A sum of squares for a Heisenberg magnet on an infinite decorated chain of three sites per cell

Site i has spin sᵢ and spin vector Sᵢ (ħ = 1). H is the sum of h over all shifts of the site numbers by multiples of 3. Enclose the ground-state energy per cell, e₀, for
  (a) h = 2S₁·S₂ + 3S₁·S₃ + 2S₁·S₄ + 3S₂·S₄ − S₂·S₆, with all spins 1/2
  (b) h = S₁·S₂ + S₁·S₃ + S₁·S₄ + S₂·S₄ + S₂·S₆, with all spins 1/2

Bounds are rounded outwards (lower ones down, upper ones up). Percentages come from the rounded numbers as printed.

(a) The aim is to write the energy as a constant plus squares A†A, whose means cannot be negative. Write [i j] for 4Sᵢ·Sⱼ. For spins ½, [i j]² = 3 − 2[i j] and [i j][j k] + [j k][i j] = 2[i k]. H is unchanged by shifts. Average the ground state over them, and write ≃ between operators that then have equal means. Let K = 4h = 2[1 2] + 3[1 3] + 2[1 4] + 3[2 4] − [2 6], and take
  A₁ = 2[2 6] − 3[5 6] − 3[6 7]
    A₁² = 66 − 8[2 6] − 12[2 5] − 12[2 7] − 18[5 6] + 18[5 7] − 18[6 7] ≃ 66 − 8[2 6] − 12[2 5] − 12[2 7] − 18[2 3] + 18[2 4] − 18[3 4]
  A₂ = 24 + [1 4] + 4[2 4] + 3[4 5] + 6[4 6] + 3[4 7]
    A₂² = 789 + 46[1 4] + 160[2 4] + 126[4 5] + 216[4 6] + 126[4 7] + 8[1 2] + 6[1 5] + 12[1 6] + 6[1 7] + 24[2 5] + 48[2 6] + 24[2 7] + 36[5 6] + 18[5 7] + 36[6 7] ≃ 789 + 172[1 4] + 178[2 4] + 134[1 2] + 216[1 3] + 6[1 5] + 12[1 6] + 6[1 7] + 24[2 5] + 48[2 6] + 24[2 7] + 36[2 3] + 36[3 4]
  A₃ = 6 + [1 2] − 4[2 6]
    A₃² = 87 + 10[1 2] − 80[2 6] − 8[1 6]
Let W = 2A₁² + A₂² + A₃², and compare it with the energy term by term:
operator | coefficient in W | in 72K
[1 2] | 134 + 10 = 144 | 144
[1 3] | 216 | 216
[1 4] | 172 | 144
[2 4] | 2·18 + 178 = 214 | 216
[2 6] | 2·(−8) + 48 − 80 = −48 | −72
[2 5] | 2·(−12) + 24 = 0 | 0
[2 7] | 2·(−12) + 24 = 0 | 0
[2 3] | 2·(−18) + 36 = 0 | 0
[3 4] | 2·(−18) + 36 = 0 | 0
[1 5] | 6 | 0
[1 6] | 12 − 8 = 4 | 0
[1 7] | 6 | 0
1 | 2·66 + 789 + 87 = 1008 | 0
So 72K ≃ W − 1008 − 28[1 4] + 2[2 4] − 24[2 6] − 6[1 5] − 4[1 6] − 6[1 7]. As ⟨W⟩ ≥ 0 and each bracket is −3 or 1, 4e₀ ≥ (−1008 − 28 − 6 − 24 − 6 − 4 − 6)/72 = −541/36 ≥ −15.0278.

For an upper bound, take the state, repeated every three sites, with
  S₂ + S₆ (spin 1) and S₄ coupled to spin 1/2 up, with scalar product −1 and ⟨S₂ᶻ⟩ = ⟨S₆ᶻ⟩ = 1/3, ⟨S₄ᶻ⟩ = −1/6
In a group of sites at its largest spin p, Sᵢ acts as sᵢ/p times the group's spin, and an inner bond gives sᵢsⱼ. The moments follow from a rule: if spins p and q are coupled to total spin S with Sᶻ = S, the first has the mean z component [S(S+1) + p(p+1) − q(q+1)]/(2S + 2). A bond between separate factors of the state gives ⟨Sᵢᶻ⟩⟨Sⱼᶻ⟩. This gives ⟨h⟩ = 2·(−1/6)·(1/3) + 3·(−1/2) + 2·(−1/6)·(−1/6) + 3·(−1/2) − 1/4 = −119/36 ≤ −3.3055.

Hence −3.7570 ≤ e₀ ≤ −3.3055, a gap of 14% of the trial energy's depth below the spectrum's mean (at 0). A ring of 12 sites gives −3.400 (uncertified).

(b) Average as before. Let K = 4h = [1 2] + [1 3] + [1 4] + [2 4] + [2 6], and take
  A₁ = [1 5] + [2 5] + [5 6] − [5 7]
    A₁² = 12 − 2[1 5] + 2[1 2] + 2[1 6] − 2[1 7] − 2[2 5] + 2[2 6] − 2[2 7] − 2[5 6] − 2[6 7] − 2[5 7] ≃ 12 − 2[1 5] + 2[1 2] + 2[1 6] − 2[1 7] − 2[2 5] + 2[2 6] − 2[2 7] − 2[2 3] − 2[3 4] − 2[2 4]
  A₂ = [1 2] − [4 6]
    A₂² = 6 − 2[1 2] − 2[1 2][4 6] − 2[4 6] ≃ 6 − 2[1 2] − 2[1 2][4 6] − 2[1 3]
  A₃ = 11 + [1 2] + [1 4] + 2[2 4] + 2[2 6] + [4 5] + 2[4 6] + [4 7]
    A₃² = 169 + 24[1 2] + 24[1 4] + 46[2 4] + 44[2 6] + 20[4 5] + 44[4 6] + 20[4 7] + 8[1 6] + 2[1 2][4 5] + 4[1 2][4 6] + 2[1 2][4 7] + 4[1 4][2 6] + 2[1 5] + 2[1 7] + 4[2 5] + 4[2 7] + 4[2 6][4 5] + 4[2 6][4 7] + 4[5 6] + 2[5 7] + 4[6 7] ≃ 169 + 44[1 2] + 44[1 4] + 48[2 4] + 44[2 6] + 44[1 3] + 8[1 6] + 2[1 2][4 5] + 4[1 2][4 6] + 2[1 2][4 7] + 4[1 4][2 6] + 2[1 5] + 2[1 7] + 4[2 5] + 4[2 7] + 4[2 6][4 5] + 4[2 6][4 7] + 4[2 3] + 4[3 4]
  A₄ = [1 2] − [1 4] + 2[2 6] − [4 5] − [4 7]
    A₄² = 24 − 2[1 2] − 2[2 4] + 4[1 6] − 2[1 2][4 5] − 2[1 2][4 7] − 2[1 4] − 4[1 4][2 6] + 2[1 5] + 2[1 7] − 8[2 6] − 4[2 6][4 5] − 4[2 6][4 7] − 2[4 5] + 2[5 7] − 2[4 7] ≃ 24 − 4[1 2] + 4[1 6] − 2[1 2][4 5] − 2[1 2][4 7] − 4[1 4] − 4[1 4][2 6] + 2[1 5] + 2[1 7] − 8[2 6] − 4[2 6][4 5] − 4[2 6][4 7]
Let W = 2A₁² + 2A₂² + A₃² + A₄²:
operator | in W | in 40K
[1 2] | 2·2 + 2·(−2) + 44 − 4 = 40 | 40
[1 3] | 2·(−2) + 44 = 40 | 40
[1 4] | 44 − 4 = 40 | 40
[2 4] | 2·(−2) + 48 = 44 | 40
[2 6] | 2·2 + 44 − 8 = 40 | 40
[1 5] | 2·(−2) + 2 + 2 = 0 | 0
[1 6] | 2·2 + 8 + 4 = 16 | 0
[1 7] | 2·(−2) + 2 + 2 = 0 | 0
[2 5] | 2·(−2) + 4 = 0 | 0
[2 7] | 2·(−2) + 4 = 0 | 0
[2 3] | 2·(−2) + 4 = 0 | 0
[3 4] | 2·(−2) + 4 = 0 | 0
[1 2][4 6] | 2·(−2) + 4 = 0 | 0
[1 2][4 5] | 2 − 2 = 0 | 0
[1 2][4 7] | 2 − 2 = 0 | 0
[1 4][2 6] | 4 − 4 = 0 | 0
[2 6][4 5] | 4 − 4 = 0 | 0
[2 6][4 7] | 4 − 4 = 0 | 0
1 | 2·12 + 2·6 + 169 + 24 = 229 | 0
So 40K ≃ W − 229 − 4[2 4] − 16[1 6]. Thus 4e₀ ≥ (−229 − 4 − 16)/40 = −6.225.

For an upper bound, take the state, repeated every six sites, with
  S₂ + S₄ (spin 1) and S₁ + S₆ (spin 1) coupled to spin 0, with scalar product −2
  the singlet S₅·S₉ = −3/4
Two cells give e₀ ≤ [−1/2 − 1/2 + 1/4 − 1/2 − 1/2 − 3/4]/2 = −5/4 = −1.25.

Hence −1.5563 ≤ e₀ ≤ −1.25, a gap of 25% of the trial energy's depth below the spectrum's mean (at 0). A ring of 12 sites gives −1.411.